The mixture A₄B₂C in a two-dimensional trap, with Coulomb forces

Four bosons A of mass 3, two bosons B of mass 1 and one particle C of mass 6 move in ℝ², each with p²/2m + ½mx² (ħ = ω = 1). A pair at distance r has V = 1/r for AA, V = 0.5/r for AB, V = 1.5/r for AC, V = 0.25/r for BB and V = 0.75/r for BC. E is the ground-state energy.

Bounds, including those on the pairs' levels, are rounded outwards (lower ones down, upper ones up); a tiny safety margin can shift even round values. The gap and its percentage come from the printed numbers.

The total mass is 12 + 2 + 6 = 20. Post's identity makes H − 1 a sum of pair terms ½wp² + ½kr² + V, with k = mm′/20 and w = (m + m′)²/(20mm′). Bazley's projection certifies their levels.
pair | number | k | w | √(wk) | first order | level ≥
AA | 6 | 9/20 | 1/5 | 0.3000 | 0.3000 + 2.1708 | 1.4052
AB | 8 | 3/20 | 4/15 | 0.2000 | 0.2000 + 0.7675 | 0.6704
AC | 4 | 9/10 | 9/40 | 0.4500 | 0.4500 + 3.7599 | 2.2821
BB | 1 | 1/20 | 1/5 | 0.1000 | 0.1000 + 0.3133 | 0.3029
BC | 2 | 3/10 | 49/120 | 0.3500 | 0.3500 + 1.2307 | 1.1227
So E ≥ 1 + 6 × 1.4052 + 8 × 0.6704 + 4 × 2.2821 + 0.3029 + 2 × 1.1227 = 26.4711.

The internal kinetic energy of A₄ and B₂ can be reshared, since any normalized mix of pᵢ − P/N, pⱼ − P′/N′ and two species' relative momentum is conjugate to r, with P and P′ their total momenta. A share s from N bosons of total mass M gives like pairs w = 4s/M, and n unlike pairs √w = Σ√(s(N − 1)²/Mn) + √((M + M′)²/20MM′n). A gives 0.61 (was 3/5) to AA, 0.09 (was 1/10) to AB and 0.3 (was 3/10) to AC; B gives 0.6 (was 3/5) to AB, 0.1 (was 1/10) to BB and 0.3 (was 3/10) to BC (1.0 s to optimize).
pair | w, rounded down | √(wk) | first order | level ≥
AA | 0.61 × 1/3 ≥ 0.20333 | 0.3025 | 0.3025 + 2.1619 | 1.4073
AB | [√(0.09 × 3/32) + √(0.6 × 1/16) + √(49/960)]² ≥ 0.26155 | 0.1981 | 0.1981 + 0.7712 | 0.6688
AC | [√(0.3 × 3/16) + √(9/160)]² ≥ 0.22499 | 0.4500 | 0.4500 + 3.7600 | 2.2820
BB | 0.1 × 2 ≥ 0.20000 | 0.1000 | 0.1000 + 0.3133 | 0.3029
BC | [√(0.3 × 1/4) + √(2/15)]² ≥ 0.40833 | 0.3500 | 0.3500 + 1.2307 | 1.1227
Now E ≥ 1 + 6 × 1.4073 + 8 × 0.6688 + 4 × 2.2820 + 0.3029 + 2 × 1.1227 = 26.4705.

From above take exp(−½Σar²), with a = 0.12 for AA, 0.061 for AB, 0.18 for AC, 0.021 for BB and 0.13 for BC. A pair has ⟨r²⟩ = R and ⟨1/r⟩ = √(π/R), where R is its resistance in a network of conductances a. Modes within A have stiffness 4 × 0.12 + 2 × 0.061 + 1 × 0.18 = 0.782 and within B have stiffness 4 × 0.061 + 2 × 0.021 + 1 × 0.13 = 0.416. Energies are rounded up.
pair | R | (1/2)a(1/m + 1/m′) | (1/2)kR | ⟨V⟩ | all such pairs
AA | 2/0.782 ≈ 2.5575 | 0.0400 | 0.5755 | 1.1084 | 10.3434
AB | (3/4)/0.782 + (1/2)/0.416 + 1/0.67902 ≈ 3.6337 | 0.0407 | 0.2726 | 0.4650 | 6.2264
AC | (3/4)/0.782 + 1/0.889626 ≈ 2.08315 | 0.0450 | 0.9375 | 1.8421 | 11.2984
BB | 2/0.416 ≈ 4.808 | 0.0210 | 0.1202 | 0.2021 | 0.3433
BC | (1/2)/0.416 + 1/0.55086 ≈ 3.0173 | 0.0759 | 0.4526 | 0.7653 | 2.5876
With the centre of mass, E ≤ 31.7991.

So 26.4711 ≤ E ≤ 31.7991. The gap 5.3280 is 27% of the trial state's Σ|⟨V⟩| = 19.5, and resharing left a wider one, 5.3286, with its rounded shares and levels. Gaussians of the unrounded widths overshoot the reshared levels by totals of 1.8981 for AA, 0.8383 for AB, 2.2064 for AC, 0.0402 for BB and 0.3257 for BC, leaving 0.0199 for the trial state's extra kinetic energy and rounding.

Scaling every V gives:
V for AB | A's share to AB | Post | reshared | upper
0.1/r | 0.11 | 12.821 | 12.822 | 13.473
2/r | 0.1 | 57.518 | 57.518 | 76.609